Ground-state bootstrap of two planar rotors with nematic coupling

The angles φⱼ have period 2π, and nⱼ = −i ∂/∂φⱼ has no cut-off. H = n₁² + n₂² + V, with
  V = −6 cos 2φ₁ + 0.25 cos(φ₁ − φ₂) − 6 cos 2φ₂ − 0.5 cos(2φ₁ − 2φ₂).
Bound the ground energy E₀ on both sides.

Bounds are rounded outwards (lower ones down, upper ones up). Gaps and growth factors come from the printed numbers.

The ground state is invariant under (φ₁, φ₂) → (−φ₁, −φ₂), (φ₁, φ₂) → (φ₁ + π, φ₂ + π) and (φ₁, φ₂) → (φ₂, φ₁). For an angle θ, write i[H, θ] = 2κm with [θ, m] = i, and V′ = i[m, V]. The stationarity of m sin tθ is the recursion 2κt⟨m cos tθ m⟩ = ⟨V′ sin tθ⟩ − ½κt³⟨cos tθ⟩. For instance, at t = 1:
  θ = 2φ₁: κ = 4, m = 0.5n₁, V′ = 6 sin 2φ₁ − 0.125 sin(φ₁ − φ₂) + 0.5 sin(2φ₁ − 2φ₂)
    ⟨m cos θ m⟩ = (48 − 32⟨cos 2φ₁⟩ − ⟨cos(φ₁ + φ₂)⟩ + 4⟨cos 2φ₂⟩ − 48⟨cos 4φ₁⟩ + ⟨cos(3φ₁ − φ₂)⟩ − 4⟨cos(4φ₁ − 2φ₂)⟩)/128
  θ = 2φ₁ − 2φ₂: κ = 8, m = 0.25n₁ − 0.25n₂, V′ = 3 sin 2φ₁ − 0.125 sin(φ₁ − φ₂) − 3 sin 2φ₂ + 0.5 sin(2φ₁ − 2φ₂)
    ⟨m cos θ m⟩ = (4 + 24⟨cos 2φ₁⟩ − ⟨cos(φ₁ − φ₂)⟩ + 24⟨cos 2φ₂⟩ − 64⟨cos(2φ₁ − 2φ₂)⟩ − 24⟨cos(4φ₁ − 2φ₂)⟩ + ⟨cos(3φ₁ − 3φ₂)⟩ − 24⟨cos(2φ₁ − 4φ₂)⟩ − 4⟨cos(4φ₁ − 4φ₂)⟩)/256
  θ = φ₁ − φ₂: κ = 2, m = 0.5n₁ − 0.5n₂, V′ = 6 sin 2φ₁ − 0.25 sin(φ₁ − φ₂) − 6 sin 2φ₂ + sin(2φ₁ − 2φ₂)
    ⟨m cos θ m⟩ = (−1 + 48⟨cos(φ₁ + φ₂)⟩ − 4⟨cos(φ₁ − φ₂)⟩ − 24⟨cos(3φ₁ − φ₂)⟩ + ⟨cos(2φ₁ − 2φ₂)⟩ − 24⟨cos(φ₁ − 3φ₂)⟩ − 4⟨cos(3φ₁ − 3φ₂)⟩)/32

For a real periodic F, H is the local energy ε = (H exp F)/exp F plus a positive form in the operators ∂ⱼ − ∂ⱼF. Take
  F = 0.7 cos 2φ₁ − 0.1 cos(φ₁ − φ₂) + 0.7 cos 2φ₂
  ∂₁F = −1.4 sin 2φ₁ + 0.1 sin(φ₁ − φ₂)
  ∂₂F = −0.1 sin(φ₁ − φ₂) − 1.4 sin 2φ₂
  ε = −1.97 − 3.2 cos 2φ₁ + 0.28 cos(φ₁ + φ₂) + 0.05 cos(φ₁ − φ₂) − 3.2 cos 2φ₂ + 0.98 cos 4φ₁ − 0.14 cos(3φ₁ − φ₂) − 0.49 cos(2φ₁ − 2φ₂) − 0.14 cos(φ₁ − 3φ₂) + 0.98 cos 4φ₂
A sum of squares proves ε ≥ −7.09, so E₀ ≥ −7.09. With more harmonics,
  F = 0.95 cos 2φ₁ − 0.1 cos(φ₁ − φ₂) + 0.95 cos 2φ₂ − 0.05 cos 4φ₁ + 0.01 cos(2φ₁ − 2φ₂) − 0.05 cos 4φ₂
  ε = −3.6604 − 1.858 cos 2φ₁ + 0.38 cos(φ₁ + φ₂) + 0.054 cos(φ₁ − φ₂) − 1.858 cos 2φ₂ + 1.005 cos 4φ₁ − 0.02 cos(3φ₁ + φ₂) − 0.19 cos(3φ₁ − φ₂) + 0.008 cos(2φ₁ + 2φ₂) − 0.41 cos(2φ₁ − 2φ₂) − 0.02 cos(φ₁ + 3φ₂) − 0.19 cos(φ₁ − 3φ₂) + 1.005 cos 4φ₂ − 0.38 cos 6φ₁ + 0.02 cos(5φ₁ − φ₂) + 0.038 cos(4φ₁ − 2φ₂) − 0.004 cos(3φ₁ − 3φ₂) + 0.038 cos(2φ₁ − 4φ₂) + 0.02 cos(φ₁ − 5φ₂) − 0.38 cos 6φ₂ + 0.02 cos 8φ₁ − 0.004 cos(6φ₁ − 2φ₂) + 0.0004 cos(4φ₁ − 4φ₂) − 0.004 cos(2φ₁ − 6φ₂) + 0.02 cos 8φ₂
Now ε ≥ −6.48, so E₀ ≥ −6.48.

At level L, an operator O combines products of up to L of V's exponentials, and of up to L − 1 with one nⱼ. Every state has ⟨O†O⟩ ≥ 0, and the ground state is stationary and has ⟨O†[H, O]⟩ ≥ 0 too. The least and greatest ⟨H⟩ that they allow bound E₀, by exactly checked semidefinite duals. The gap is from the lower bound to the best trial energy, relative to the energy gained from V, −E₀ ≈ 6.09.

L | operators | lower, from ⟨O†O⟩ alone | lower | upper | gap | seconds
1 | 11 | −6.94 | −6.73 | none | 0.10 | 0.1
2 | 47 | −6.157 | −6.107 | −4.37 | 0.0023 | 0.7
3 | 119 | −6.0984 | −6.093336 | −5.52 | 1.0×10⁻⁵ | 8

Trial states give E₀ ≤ −6.0874 (a product state) and E₀ ≤ −6.093273 (all |nⱼ| ≤ 15). With constraints left out at level 2:

restriction | lower | distance from the best trial energy grows by
no exponential multiplies an nⱼ | −6.27 | ×13
only multiples of one term's angle | −6.132 | ×2.8
no new operator uses 2φ₁ or 2φ₂ | −6.42 | ×24
no new operator uses 2φ₁ − 2φ₂ | −6.116 | ×1.7
no new operator uses φ₁ − φ₂ | −6.136 | ×3.1

The constraints bound other means too. The last two columns are uncertified.

mean of | certified at level 2, with ⟨H⟩ ≤ the trial energy | an optimum of ⟨O†O⟩ ≥ 0 at level 1 | product state
cos(2φ₁ − 2φ₂) | [0.520, 0.533] | 0.54 | 0.52
cos(φ₁ − φ₂) | [−0.86, −0.68] | −0.73 | −0.84
cos 2φ₁ | [0.7124, 0.7212] | 0.73 | 0.72
n₁² | [1.452, 1.513] | 1.11 | 1.50
n₁n₂ | [−0.062, −0.040] | −0.033 | 0 within 10⁻⁴

Second-order perturbation theory gives −9.03, which is provably too low. The harmonic approximation min V + ½Σω, with min V ≈ −12.75 and ω ≈ 6.93, 7.55, gives −5.51, which is provably too high.